Density-matrix conditions for a C₁₀H₆ cation with two triangles and one pentagon in the Hubbard model

The neutral parent is C₁₀H₆, with the SMILES C=CC=C1C2=CC2=C2C=C12. Its 10 carbons, numbered in that order, have one π orbital each, and the 12 bonds are 1–2–…–10, 4–10, 5–7 and 8–10. The Hamiltonian is H = −t Σ hᵢⱼ + U Σ nᵢ↑nᵢ↓, where hᵢⱼ = Σσ (c†ᵢσ cⱼσ + h.c.) hops along a bond. Here t = 1 and U = 4, so energies are in units of t.

We bound E₀, the lowest energy of this finite lattice model with nine π electrons and any spin, by minimizing ⟨H⟩ under conditions that every two-electron density matrix obeys. The dual solutions are verified in interval arithmetic.

Bounds are rounded outwards (lower ones down, upper ones up). Gaps, gains and their percentages come from the printed numbers.

The Hückel levels are −2.690, −1.732, −1.618, −0.857, 0.159, 0.618, 1, 1.327, 1.732 and 2.060, so nine free electrons leave an open shell, with one in the orbital at 0.159. The best determinant found gives E₀ ≤ −6.557 and a Lanczos vector of spin 1/2 over 52,920 determinants gives E₀ ≤ −7.939, a correlation energy of 1.382.

Averaged over spin rotations and the symmetry (5↔10, 6↔9, 7↔8), the one- and two-electron density matrices have 1391 distinct entries, which fix ⟨H⟩ and are tied by ⟨Σnᵢ⟩ = 9 and ⟨c†c(Σnᵢ − 9)⟩ = 0. Condition D asks for ⟨A†A⟩ ≥ 0 for every combination A of products cc, which gives blocks of 55 singlet and 45 triplet pairs. Alone, it lets all 36 electron pairs take the ground state of two electrons with the one-body terms divided by 8. That energy is at least −0.6047 for a singlet and −0.5528 for a triplet, so E₀ ≥ 36×(−0.6047) = −21.7692. This puts 7.56 electrons in one orbital.

Q does the same for c†c†, and G for c†c less a constant, with 100 charge and 100 spin operators. T1 and T2 ask for ⟨A†A + AA†⟩ ≥ 0 with A made of ccc or of c†cc, in which three-electron terms cancel. Here their terms lie on at most two atoms or on one of the 15 connected triples. Symmetry splits the blocks further.

conditions | largest block | seconds | E₀ ≥ | gap/correlation energy
DQ | 34 | 3.2 | −10.678 | 198%
DG | 58 | 7.3 | −8.673 | 53%
DQG | 58 | 8.7 | −8.570 | 46%
DQG + T1 | 68 | 10 | −8.380 | 32%
DQG + T2 terms within a bond | 58 | 8.9 | −8.570 | 46%
DQG + T2 terms on any two atoms | 160 | 13 | −8.368 | 31%
DQG + T1 + T2 | 211 | 25 | −8.214 | 20%

The optima found violate the missing conditions by these lowest eigenvalues, for A with a unit vector of coefficients over distinct products of spin orbitals.

optimum | Q (singlet, triplet) | G (charge, spin) | T1 (spin ½, 3/2) | T2 (spin ½, 3/2)
D | −3.3, −3.3 | −8.7, −26 | −2.8, −2.5 | −16, −15
DQ | imposed | −0.45, −0.50 | −0.12, −0.059 | −0.51, −0.49
DG | −0.051, −0.0079 | imposed | −0.049, −0.021 | −0.056, −0.036
DQG | imposed | imposed | −0.021, −0.022 | −0.035, −0.034
DQG + T1 | imposed | imposed | imposed | −0.022, −0.024

A most violated T2 operator at the DQG optimum has 10%, 80% and 10% of its weight on one, two and three atoms. Of the 0.356 that T1 and T2 gain together, T1 alone brings 53% and T2 within bonds 0%. Taking one block out of DQG lowers its unrounded bound by 0.365 for G's spin block, 0.227 for D's singlets, 0.119 for G's charge block, 0.101 for Q's singlets and 0.009 for D's triplets, and by under 0.001 for Q's triplets. Some of the uncertified optimal moments compare with the symmetry-averaged trial state's as follows.

moment | DQ | DQG | all five | trial state
⟨n₁⟩ | 0.951 | 0.969 | 0.980 | 0.998
⟨n₂⟩ | 0.948 | 0.966 | 0.983 | 0.998
⟨n₃⟩ | 0.928 | 0.944 | 0.962 | 0.993
⟨n₄⟩ | 0.956 | 0.971 | 0.975 | 0.998
⟨n₅⟩ | 0.870 | 0.866 | 0.859 | 0.861
⟨n₁↑n₁↓⟩ | 0.036 | 0.052 | 0.060 | 0.063
⟨n₂↑n₂↓⟩ | 0.050 | 0.085 | 0.097 | 0.102
⟨n₃↑n₃↓⟩ | 0.030 | 0.066 | 0.079 | 0.089
⟨n₄↑n₄↓⟩ | 0.052 | 0.107 | 0.122 | 0.142
⟨n₅↑n₅↓⟩ | 0.021 | 0.061 | 0.076 | 0.091
⟨h₁₂⟩ | 1.441 | 1.174 | 1.170 | 1.136
⟨h₂₃⟩ | 0.949 | 0.925 | 0.917 | 0.937
⟨h₃₄⟩ | 1.041 | 0.949 | 0.931 | 0.786
⟨h₄₅⟩ | 0.892 | 0.877 | 0.919 | 0.980
⟨h₅₆⟩ | 1.127 | 1.021 | 1.029 | 1.067
⟨S₁·S₂⟩ | −0.966 | −0.480 | −0.451 | −0.438
⟨S₂·S₃⟩ | −0.467 | −0.277 | −0.275 | −0.296
⟨S₃·S₄⟩ | −0.558 | −0.267 | −0.259 | −0.185
⟨S₄·S₅⟩ | −0.391 | −0.191 | −0.196 | −0.210
natural occupation 4 | 1.864 | 1.694 | 1.709 | 1.724
natural occupation 5 | 0.794 | 0.763 | 0.816 | 0.989
natural occupation 6 | 0.203 | 0.377 | 0.341 | 0.264

As U varies, the first three rungs give these lower bounds.

U | best determinant | trial spin | E₀ ≤ | DQ | DG | DQG | last gap/correlation energy
−4 | −22.484 | 1/2 | −23.990 | −144.998 | −25.334 | −25.173 | 79%
1 | −11.624 | 1/2 | −11.757 | −12.268 | −11.830 | −11.812 | 41%
2 | −9.682 | 1/2 | −10.190 | −11.509 | −10.441 | −10.393 | 40%
4 | −6.557 | 1/2 | −7.939 | −10.678 | −8.673 | −8.570 | 46%
8 | −4.125 | 1/2 | −5.723 | −9.958 | −7.248 | −7.024 | 81%
16 | −2.861 | 1/2 | −4.249 | −9.442 | −6.529 | −6.081 | 132%